# A lower bound from separate bonds, with squares for the couplings between them: one C=C bond and two lone pairs of ethenethiol with its H4–C1–C2–S dihedral at 30°

Ethenethiol (C₂H₄S, SMILES C=CS, with its heavy atoms numbered from the left), turned about its C1–C2 bond so that the dihedral H4–C1–C2–S is 30° (from 0°). Bond lengths in Å: C1–C2 1.32. We keep 8 electrons in 6 atom-centred combinations of RHF/def2-SVP orbitals, and freeze the other 24. They are 1 = sp(C1→C2), 2 = sp(C2→C1), 3 = sp(S), 4 = p(S), 5 = p(C1), 6 = p(C2). Only the Coulomb integrals (pp|qq) and the larger exchange integrals (pq|pq) are kept, and the mean field of the others is included in h. Off-diagonal elements of h that are smaller than 20 millihartree are dropped.

H = Σ h_pq E_pq + ½ Σ (pq|rs) (E_pq E_rs − δ_qr E_ps), where E_pq = a†_p↑ a_q↑ + a†_p↓ a_q↓. It is defined by these rounded integrals, in millihartree, with h_pq = h_qp and (pq|rs) = (qp|rs) = (rs|pq). Any others are zero.
h11 = −2745, h22 = −2977, h33 = −2858, h44 = −2574, h55 = −2405, h66 = −2760, h12 = −625, h13 = −26, h23 = 57, h46 = −96, h56 = −149
(11|11) = 840, (11|22) = 562, (11|33) = 179, (11|44) = 202, (11|55) = 616, (11|66) = 413, (22|22) = 852, (22|33) = 226, (22|44) = 252, (22|55) = 411, (22|66) = 632, (33|33) = 580, (33|44) = 458, (33|55) = 162, (33|66) = 239, (44|44) = 478, (44|55) = 183, (44|66) = 267, (55|55) = 598, (55|66) = 335, (66|66) = 621
(15|15) = 75, (26|26) = 80, (34|34) = 80

Proved bounds are rounded outwards, the gaps between them come from the printed numbers, and a number after “at most” is rounded up. Means, estimates and other approximate numbers below are rounded one at a time, so a list of them can miss its exact total in the last digit, and one that shows as zero may just be small. The bounds and gains that are used to compare choices come from unrounded coefficients, so a proof with rounded ones can differ from them. Choices that are combined are tuned again together, so their gains do not simply add.

The aim is to bound the lowest energy E of 8 electrons from below, while solving nothing larger than two orbitals. Write E12 for E_pq with p = 1 and q = 2, n1 = E11, T12 = E12 + E21, d1 = n1 (n1 − 1)/2 for double occupation, and |X|² = X†X.

An exchange integral K = (pq|pq) contributes −½ K n_p n_q − 2K S_p·S_q + K P_pq to H, where S_p is the spin in orbital p and P_pq = (E_pq² + E_qp²)/2 moves a pair. Between fragments, count its first term as part of the Coulomb repulsion.

## Choosing the fragments

Keep together pairs of orbitals that form bonds in the Hartree–Fock state, and give each fragment the number of electrons that it has there, rounded:
A: orbitals 1 and 2, joined by h12 = −625, with two electrons
B: orbital 3, with two electrons
C: orbital 4, with two electrons
F: orbitals 5 and 6, joined by h56 = −149, with two electrons
Solving each bond in the mean field of the rest gives occupations near m = (1, 1, 2, 2, 1, 1). The potential that these put on each orbital from the other fragments is (1753.5, 1959, 1642, 1740, 1679.5, 2017). Measure each fragment's excess of electrons Q, and each bond's dipole D, from them:
QA = n1 + n2 − 2, QB = n3 − 2, QC = n4 − 2, QF = n5 + n6 − 2
DA = (n1 − n2)/2, DF = (n5 − n6)/2

Then, with the mean field's double counting as the constant,
H = −7086.5 + HA + HB + HC + HF + W − 26 T13 + 57 T23 − 96 T46 − 150 S1·S5 + 75 P15 − 160 S2·S6 + 80 P26 − 160 S3·S4 + 80 P34
HA = −991.5 n1 − 1018 n2 + 840 d1 + 852 d2 + 562 n1 n2 − 625 T12
HB = −1216 n3 + 580 d3
HC = −834 n4 + 478 d4
HF = −725.5 n5 − 743 n6 + 598 d5 + 621 d6 + 335 n5 n6 − 149 T56
W = 202.5 QA QB + 227 QA QC + 498.625 QA QF − 7.75 QA DF + 418 QB QC + 200.5 QB QF − 47 QB DA − 77 QB DF + 225 QC QF − 50 QC DA − 84 QC DF − 5.75 QF DA + 346.5 DA DF

## A trial state

Each bond's lowest singlet comes from a 3 × 3 matrix. With the electrons created in the order of their orbitals, up before down, the fragments' states are close to
φA = 44|20⟩ + 50|↑↓⟩ − 50|↓↑⟩ + 45|02⟩, with ⟨HA⟩ ≈ −2563.7 and ⟨DA²⟩ ≈ 0.44
φB = |2⟩, with ⟨HB⟩ ≈ −1852.0
φC = |2⟩, with ⟨HC⟩ ≈ −1190.0
φF = 32|20⟩ + 50|↑↓⟩ − 50|↓↑⟩ + 32|02⟩, with ⟨HF⟩ ≈ −1324.3 and ⟨DF²⟩ ≈ 0.29
From the unrounded means, their product Φ has an energy of about −14016.5. Mixing in a little of what the couplings do to it, in amounts that are tuned numerically with the whole of H, gives
ψ = (1 − 0.17 DA DF + 0.03 E13 − 0.04 E23 − 0.04 E54 + 0.19 E64) Φ
and summing exactly over its determinants shows that E ≤ −14051.6.

## A first bound

Each T lies between −2 and 2, so the hops between fragments contribute at least −358. Each P_pq − 2 S_p·S_q is at least −1, as its two parts act on different occupations, so the exchange contributes at least −235. W has only cross terms, and since 2xy ≥ −x² − y², it becomes a sum of squares once enough of each Q² and D² is added. What is added is subtracted from that fragment's Hamiltonian. The amounts are tuned numerically. A Q² costs nothing so long as the fragment still prefers its own number of electrons, but a D² costs its mean value, so the tuning keeps those small.

Completing squares exactly, with the last Q eliminated, confirms that
W + 507 QA² + 181 QB² + 252 QC² + 291 QF² + 163 DA² + 186 DF² ≥ 0.
Subtract from each fragment's Hamiltonian all the terms that were added for it to complete squares, and also μQ, with μ = −83, which changes nothing as the Q add up to zero. Its lowest levels with each number of electrons, rounded down, are then these.

| fragment | 0 | 1 | 2 | 3 | 4 |
| --- | --- | --- | --- | --- | --- |
| A | −2194.0 | −2260.7 | −2638.7 | −2134.1 | −1941.0 |
| B | −890.0 | −1480.0 | −1852.0 | none | none |
| C | −1174.0 | −1169.0 | −1190.0 | none | none |
| F | −1330.0 | −1304.1 | −1390.6 | −1326.8 | −1376.0 |

Adding the lowest of each gives E ≥ −7086.5 − 358 − 235 − 2638.7 − 1852 − 1190 − 1390.6 = −14750.8.

The lower bound is at most 699.2 below the upper bound. Evaluating each nonnegative part in ψ shows where that slack lies.

| part | slack |
| --- | --- |
| the bound on the hops | 306.1 |
| the bound on the exchange | 235.0 |
| the quadratic form | 129.2 |
| fragment A, above its lowest level | 9.9 |
| fragment B, above its lowest level | 1.7 |
| fragment C, above its lowest level | 1.0 |
| fragment F, above its lowest level | 16.2 |
| rounding of the total and of the rows above | 0.1 |

## What to improve

The couplings lower the energy from Φ to ψ by only about 35.1, as they act at second order, while this bound pays for them at first order. The cure is to use squares whose large part gives zero on Φ.

For the hops, it may help to use each bond's bonding and antibonding orbitals, which are nearly full and nearly empty unless the bond is stretched. Name them after the bond, with a star for antibonding. Before normalizing, simple ones are
A = (1, 1) and A* = (1, −1) on orbitals 1 and 2, with ⟨nA*⟩ ≈ 0.01 in φA
F = (1, 1) and F* = (1, −1) on orbitals 5 and 6, with ⟨nF*⟩ ≈ 0.09 in φF
Between the normalized orbitals, the hops are
(31/√2) T(A, 3) − (83/√2) T(A*, 3) − (96/√2) T(4, F) + (96/√2) T(4, F*)

With the best coefficients, better squares would gain this much (computed, not proved).

| better squares for | gain |
| --- | --- |
| the hops as they stand | 310.6 |
| the hops in terms of bonding and antibonding orbitals | 307.9 |
| the exchange | 211.9 |
| the dipoles | 124.7 |

Combined with the exchange and the dipoles, the two ways of treating the hops would gain about 618.1 and 605.9 in all, when tuned together. Treat the hops as they stand, the exchange and the dipoles.

Besides rounding, two things can make a proof fall short: its tuning leaves safety margins, and it doesn't split a coupling between two fragments if either unrounded part would be under a fifth of it.

## Squares for the charge transfer

Let [Q > 0] and [Q < 0] project on too many and too few electrons in the fragment of orbital p. Removing an electron from p either starts from Q > 0 or ends at Q < 0, so, summing over spin,
|α a_p [Q > 0] + τ a_q|²/α + |α′ a_p† [Q < 0] − τ a_q†|²/α′ = τ T_pq + α n_p [Q > 0] + (τ²/α) n_q + α′ (2 − n_p) [Q < 0] + (τ²/α′)(2 − n_q).
The terms with α and α′ act only on ionized fragments, whose levels have room to come down. A hop's coefficient can be split into a part τ for each of its ends, to use the room in both fragments. With tuned values, and rounding up,
−26 T13 + 112(2 − n3) [QB < 0] + 6.1(2 − n1) ≥ 0
57 T23 + 242(2 − n3) [QB < 0] + 13.5(2 − n2) ≥ 0
−96 T46 + 207(2 − n4) [QC < 0] + 44.6(2 − n6) ≥ 0

## Squares for the exchange

The spin S_p of one orbital in a bond turns the bond's singlet into its triplet. So does the anti-Hermitian spin current S_pq − S_qp, where S_pq = ½ a_p† σ a_q with σ the Pauli matrices. A combination Y of the two annihilates the singlet if, apart from its sign, the current's coefficient is the covalent amplitude divided by the sum of the ionic ones. Rounding that gives
Y1 = S1 − 0.56(S12 − S21)
Y2 = S2 + 0.56(S12 − S21)

The spin of a filled or empty orbital gives zero on Φ as it is, so there Y_p = S_p. For a spin S_r in another fragment, summing over components, |α Y_p + ½ τ S_r|²/α = τ S_p·S_r + α |Y_p|² + (τ²/4α) S_r², and α can grow until an excited level of p's fragment comes down to its ground state. With tuned values, and rounding up,
−150 S1·S5 + 396|Y1|² + 14.3 S5² ≥ 0
−160 S2·S6 + 362|Y2|² + 17.7 S6² ≥ 0
−80 S3·S4 + 85 S3² + 18.9 S4² ≥ 0
−80 S3·S4 + 18.9 S4² + 85 S3² ≥ 0

Removing a pair from orbital p, with b_p = a_p↓ a_p↑, either starts from Q > 0 in its fragment or ends at Q < −1. With brackets for the projectors on these, and e_p = 1 − n_p + d_p for an empty orbital, the squares |α b_p [Q > 0] + τ b_q|²/α + |α′ b_p† [Q < −1] + τ b_q†|²/α′ give, after rounding up,
75 P15 + 285 d1 [QA > 0] + 19.8 d5 + 292 e1 [QA < −1] + 19.3 e5 ≥ 0
80 P26 + 214 d2 [QA > 0] + 30 d6 + 741 e2 [QA < −1] + 8.7 e6 ≥ 0
40 P34 + 102 e3 [QB < −1] + 15.7 e4 ≥ 0
40 P34 + 15.7 e4 [QC < −1] + 102 e3 ≥ 0

## Squares for the dispersion

Give half of each product of two dipoles to each of its bonds. The terms of W with a dipole are then Σ D V, where the fields are
VA = −47 QB − 50 QC − 5.75 QF + 173.25 DF
VF = −7.75 QA − 77 QB − 84 QC + 173.25 DA
D doesn't vanish on a bond's state φ, but the anti-Hermitian current E_pq − E_qp excites φ in nearly the same way. So R = D + y (E_pq − E_qp) nearly annihilates it, when y minimizes the length of Rφ:
RA = DA − 0.44(E12 − E21), with ⟨|RA|²⟩ ≈ 0.000 in φA
RF = DF − 0.32(E56 − E65), with ⟨|RF|²⟩ ≈ 0.000 in φF
The current drops out of the cross term of the square w |R + V/2w|² = w |R|² + D V + V²/4w, because it commutes with V. That replaces D V by −V²/4w, a polarization energy, and subtracts w |R|² from the bond's Hamiltonian. So w can grow until that brings one of the bond's other levels down to φ. Tuning all the coefficients together gives w = 505 for A and w = 264 for F. What is left of W is its terms with two Q, which we call W′.

## The improved bound

Completing squares exactly, with the last Q eliminated, confirms that
W′ − VA²/2020 − VF²/1056 + 422 QA² + 238 QB² + 205 QC² + 167 QF² + 35 DA² + 17 DF² ≥ 0.
Subtract from each fragment's Hamiltonian all the terms that were added for it to complete squares, and also μQ, with μ = 88, which changes nothing as the Q add up to zero. Its lowest levels with each number of electrons, rounded down, are then these.

| fragment | 0 | 1 | 2 | 3 | 4 |
| --- | --- | --- | --- | --- | --- |
| A | −2584.2 | −2148.0 | −2600.6 | −2595.5 | −2442.0 |
| B | −1688.0 | −1847.5 | −1852.0 | none | none |
| C | −1089.4 | −1186.4 | −1190.0 | none | none |
| F | −609.2 | −1068.4 | −1406.8 | −1402.7 | −1271.8 |

Adding the lowest of each gives E ≥ −7086.5 − 2600.6 − 1852 − 1190 − 1406.8 = −14135.9.

The lower bound is at most 84.3 below the upper bound. Evaluating each nonnegative part in ψ shows where that slack lies.

| part | slack |
| --- | --- |
| the squares for T13 | 3.2 |
| the squares for T23 | 7.0 |
| the squares for T46 | 12.3 |
| the squares for S1·S5 | 7.9 |
| the squares for P15 | 6.4 |
| the squares for S2·S6 | 9.5 |
| the squares for P26 | 6.8 |
| the squares for S3·S4 | 2.0 |
| the squares for P34 | 0.0 |
| the square with RA | 0.4 |
| the square with RF | 7.1 |
| the quadratic form | 12.5 |
| fragment A, above its lowest level | 3.6 |
| fragment B, above its lowest level | 0.0 |
| fragment C, above its lowest level | 0.2 |
| fragment F, above its lowest level | 5.4 |

## Result

So −14135.9 ≤ E ≤ −14051.6 is proved for this Hamiltonian. The window is 84.3 millihartree wide. Diagonalizing in floating point gives E ≈ −14059.4, which isn't part of the proof.

# The same method for one C=C bond and two lone pairs of ethenethiol with its H4–C1–C2–S dihedral at 80°

Ethenethiol (C₂H₄S, SMILES C=CS, with its heavy atoms numbered from the left), turned about its C1–C2 bond so that the dihedral H4–C1–C2–S is 80° (from 0°). Bond lengths in Å: C1–C2 1.32. We keep 8 electrons in 6 atom-centred combinations of RHF/def2-SVP orbitals, and freeze the other 24. They are 1 = sp(C1→C2), 2 = sp(C2→C1), 3 = sp(S), 4 = p(S), 5 = p(C1), 6 = p(C2). Only the Coulomb integrals (pp|qq) and the larger exchange integrals (pq|pq) are kept, and the mean field of the others is included in h. Off-diagonal elements of h that are smaller than 20 millihartree are dropped.

H = Σ h_pq E_pq + ½ Σ (pq|rs) (E_pq E_rs − δ_qr E_ps), where E_pq = a†_p↑ a_q↑ + a†_p↓ a_q↓. It is defined by these rounded integrals, in millihartree, with h_pq = h_qp and (pq|rs) = (qp|rs) = (rs|pq). Any others are zero.
h11 = −2764, h22 = −2993, h33 = −2858, h44 = −2570, h55 = −2429, h66 = −2755, h12 = −625, h13 = −27, h23 = 55, h35 = −22, h36 = 38, h46 = −110, h56 = −112
(11|11) = 841, (11|22) = 563, (11|33) = 180, (11|44) = 204, (11|55) = 606, (11|66) = 414, (22|22) = 854, (22|33) = 227, (22|44) = 254, (22|55) = 410, (22|66) = 632, (33|33) = 581, (33|44) = 458, (33|55) = 165, (33|66) = 243, (44|44) = 477, (44|55) = 186, (44|66) = 271, (55|55) = 579, (55|66) = 332, (66|66) = 622
(15|15) = 73, (26|26) = 79, (34|34) = 80

The aim is to bound the lowest energy E of 8 electrons from below, while solving nothing larger than two orbitals.

## Choosing the fragments

Keep together pairs of orbitals that form bonds in the Hartree–Fock state, and give each fragment the number of electrons that it has there, rounded:
A: orbitals 1 and 2, joined by h12 = −625, with two electrons
B: orbital 3, with two electrons
C: orbital 4, with two electrons
F: orbitals 5 and 6, joined by h56 = −112, with two electrons
Solving each bond in the mean field of the rest gives occupations near m = (1, 1, 2, 2, 1.1, 0.9). The potential that these put on each orbital from the other fragments is (1767.05, 1946.25, 1643.2, 1742.5, 1681.5, 2034.5). Measure each fragment's excess of electrons Q, and each bond's dipole D, from them:
QA = n1 + n2 − 2, QB = n3 − 2, QC = n4 − 2, QF = n5 + n6 − 2
DA = (n1 − n2)/2, DF = (n5 − n6)/2 − 0.1

Then, with the mean field's double counting as the constant,
H = −7082.7 + HA + HB + HC + HF + W − 27 T13 + 55 T23 − 22 T35 + 38 T36 − 110 T46 − 146 S1·S5 + 73 P15 − 158 S2·S6 + 79 P26 − 160 S3·S4 + 80 P34
HA = −996.95 n1 − 1046.75 n2 + 841 d1 + 854 d2 + 563 n1 n2 − 625 T12
HB = −1214.8 n3 + 581 d3
HC = −827.5 n4 + 477 d4
HF = −747.5 n5 − 720.5 n6 + 579 d5 + 622 d6 + 332 n5 n6 − 112 T56
W = 203.5 QA QB + 229 QA QC + 496.5 QA QF − 13.5 QA DF + 418 QB QC + 204 QB QF − 47 QB DA − 78 QB DF + 228.5 QC QF − 50 QC DA − 85 QC DF − 9.5 QF DA + 338 DA DF

## A trial state

Each bond's lowest singlet comes from a 3 × 3 matrix. With the electrons created in the order of their orbitals, up before down, the fragments' states are close to
φA = 44|20⟩ + 50|↑↓⟩ − 50|↓↑⟩ + 46|02⟩, with ⟨HA⟩ ≈ −2597.0 and ⟨DA²⟩ ≈ 0.45
φB = |2⟩, with ⟨HB⟩ ≈ −1848.6
φC = |2⟩, with ⟨HC⟩ ≈ −1178.0
φF = 33|20⟩ + 50|↑↓⟩ − 50|↓↑⟩ + 25|02⟩, with ⟨HF⟩ ≈ −1264.3 and ⟨DF²⟩ ≈ 0.25
From the unrounded means, their product Φ has an energy of about −13970.4. Mixing in a little of what the couplings do to it, in amounts that are tuned numerically with the whole of H, gives
ψ = (1 − 0.17 DA DF + 0.03 E13 − 0.03 E23 + 0.03 E53 − 0.06 E54 − 0.05 E63 + 0.23 E64) Φ
and summing exactly over its determinants shows that E ≤ −14020.9.

## A first bound

Each T lies between −2 and 2, so the hops between fragments contribute at least −504. Each P_pq − 2 S_p·S_q is at least −1, as its two parts act on different occupations, so the exchange contributes at least −232.

Completing squares exactly, with the last Q eliminated, confirms that
W + 613 QA² + 218 QB² + 240 QC² + 276 QF² + 157 DA² + 185 DF² ≥ 0.
Subtract from each fragment's Hamiltonian all the terms that were added for it to complete squares, and also μQ, with μ = −102, which changes nothing as the Q add up to zero. Its lowest levels with each number of electrons, rounded down, are then these.

| fragment | 0 | 1 | 2 | 3 | 4 |
| --- | --- | --- | --- | --- | --- |
| A | −2656.0 | −2401.6 | −2669.3 | −2267.6 | −2388.4 |
| B | −1076.0 | −1534.8 | −1848.6 | none | none |
| C | −1164.0 | −1169.5 | −1178.0 | none | none |
| F | −1309.9 | −1272.3 | −1324.2 | −1272.9 | −1308.9 |

Adding the lowest of each gives E ≥ −7082.7 − 504 − 232 − 2669.3 − 1848.6 − 1178 − 1324.2 = −14838.8.

The lower bound is at most 817.9 below the upper bound.

| part | slack |
| --- | --- |
| the bound on the hops | 426.9 |
| the bound on the exchange | 232.0 |
| the quadratic form | 130.4 |
| fragment A, above its lowest level | 7.3 |
| fragment B, above its lowest level | 2.8 |
| fragment C, above its lowest level | 0.6 |
| fragment F, above its lowest level | 17.8 |
| rounding of the total and of the rows above | 0.1 |

## What to improve

The couplings lower the energy from Φ to ψ by only about 50.5, as they act at second order, while this bound pays for them at first order.

For the hops, it may help to use each bond's bonding and antibonding orbitals, which are nearly full and nearly empty unless the bond is stretched. Before normalizing, simple ones are
A = (1, 1) and A* = (1, −1) on orbitals 1 and 2, with ⟨nA*⟩ ≈ 0.01 in φA
F = (1, 1) and F* = (1, −1) on orbitals 5 and 6, with ⟨nF*⟩ ≈ 0.14 in φF
Between the normalized orbitals, the hops are
(28/√2) T(A, 3) − (82/√2) T(A*, 3) + (16/√2) T(3, F) − (60/√2) T(3, F*) − (110/√2) T(4, F) + (110/√2) T(4, F*)

With the best coefficients, better squares would gain this much (computed, not proved).

| better squares for | gain |
| --- | --- |
| the hops as they stand | 411.4 |
| the hops in terms of bonding and antibonding orbitals | 412.5 |
| the exchange | 208.8 |
| the dipoles | 112.4 |

Combined with the exchange and the dipoles, the two ways of treating the hops would gain about 685.9 and 669.3 in all, when tuned together. Treat the hops as they stand, the exchange and the dipoles.

## Squares for the charge transfer

With tuned values, and rounding up,
−27 T13 + 82(2 − n3) [QB < 0] + 8.9(2 − n1) ≥ 0
55 T23 + 158(2 − n3) [QB < 0] + 19.2(2 − n2) ≥ 0
−22 T35 + 41(2 − n3) [QB < 0] + 11.9(2 − n5) ≥ 0
38 T36 + 124(2 − n3) [QB < 0] + 11.7(2 − n6) ≥ 0
−110 T46 + 181(2 − n4) [QC < 0] + 66.9(2 − n6) ≥ 0

## Squares for the exchange

The spin S_p of one orbital in a bond turns the bond's singlet into its triplet. So does the anti-Hermitian spin current S_pq − S_qp, where S_pq = ½ a_p† σ a_q with σ the Pauli matrices. A combination Y of the two annihilates the singlet if, apart from its sign, the current's coefficient is the covalent amplitude divided by the sum of the ionic ones. Rounding that gives
Y1 = S1 − 0.56(S12 − S21)
Y2 = S2 + 0.56(S12 − S21)

With tuned values, and rounding up,
−146 S1·S5 + 358|Y1|² + 14.9 S5² ≥ 0
−158 S2·S6 + 324|Y2|² + 19.3 S6² ≥ 0
−80 S3·S4 + 79.1 S3² + 20.3 S4² ≥ 0
−80 S3·S4 + 20.3 S4² + 79.1 S3² ≥ 0

Removing a pair from orbital p, with b_p = a_p↓ a_p↑, either starts from Q > 0 in its fragment or ends at Q < −1. With brackets for the projectors on these, and e_p = 1 − n_p + d_p for an empty orbital, the squares |α b_p [Q > 0] + τ b_q|²/α + |α′ b_p† [Q < −1] + τ b_q†|²/α′ give
73 P15 + 247 d1 [QA > 0] + 21.6 d5 + 124 e1 [QA < −1] + 43 e5 ≥ 0
79 P26 + 140 d2 [QA > 0] + 44.6 d6 + 707 e2 [QA < −1] + 8.9 e6 ≥ 0
40 P34 + 125 e3 [QB < −1] + 12.8 e4 ≥ 0
40 P34 + 12.8 e4 [QC < −1] + 125 e3 ≥ 0

## Squares for the dispersion

The terms of W with a dipole are then Σ D V, where the fields are
VA = −47 QB − 50 QC − 9.5 QF + 169 DF
VF = −13.5 QA − 78 QB − 85 QC + 169 DA
D doesn't vanish on a bond's state φ, but the anti-Hermitian current E_pq − E_qp excites φ in nearly the same way. So R = D + y (E_pq − E_qp) nearly annihilates it, when y minimizes the length of Rφ:
RA = DA − 0.45(E12 − E21), with ⟨|RA|²⟩ ≈ 0.000 in φA
RF = DF − 0.29(E56 − E65), with ⟨|RF|²⟩ ≈ 0.003 in φF
Tuning all the coefficients together gives w = 530 for A and w = 232 for F.

## The improved bound

Completing squares exactly, with the last Q eliminated, confirms that
W′ − VA²/2120 − VF²/928 + 481 QA² + 195 QB² + 225 QC² + 142 QF² + 41 DA² + 16 DF² ≥ 0.
Subtract from each fragment's Hamiltonian all the terms that were added for it to complete squares, and also μQ, with μ = 90, which changes nothing as the Q add up to zero. Its lowest levels with each number of electrons, rounded down, are then these.

| fragment | 0 | 1 | 2 | 3 | 4 |
| --- | --- | --- | --- | --- | --- |
| A | −2631.2 | −2221.6 | −2644.8 | −2640.7 | −2631.4 |
| B | −1660.0 | −1843.5 | −1848.6 | none | none |
| C | −1107.6 | −1174.0 | −1178.0 | none | none |
| F | −623.4 | −1089.4 | −1403.8 | −1400.7 | −1223.7 |

Adding the lowest of each gives E ≥ −7082.7 − 2644.8 − 1848.6 − 1178 − 1403.8 = −14157.9.

The lower bound is at most 137.0 below the upper bound.

| part | slack |
| --- | --- |
| the squares for T13 | 6.8 |
| the squares for T23 | 14.3 |
| the squares for T35 | 8.2 |
| the squares for T36 | 7.5 |
| the squares for T46 | 22.0 |
| the squares for S1·S5 | 8.4 |
| the squares for P15 | 8.1 |
| the squares for S2·S6 | 10.5 |
| the squares for P26 | 7.6 |
| the squares for S3·S4 | 3.4 |
| the squares for P34 | 0.0 |
| the square with RA | 0.6 |
| the square with RF | 10.2 |
| the quadratic form | 17.5 |
| fragment A, above its lowest level | 2.7 |
| fragment B, above its lowest level | 0.0 |
| fragment C, above its lowest level | 0.3 |
| fragment F, above its lowest level | 8.8 |
| rounding of the total and of the rows above | 0.1 |

## Result

So −14157.9 ≤ E ≤ −14020.9 is proved for this Hamiltonian. The window is 137.0 millihartree wide. Diagonalizing in floating point gives E ≈ −14030.5, which isn't part of the proof.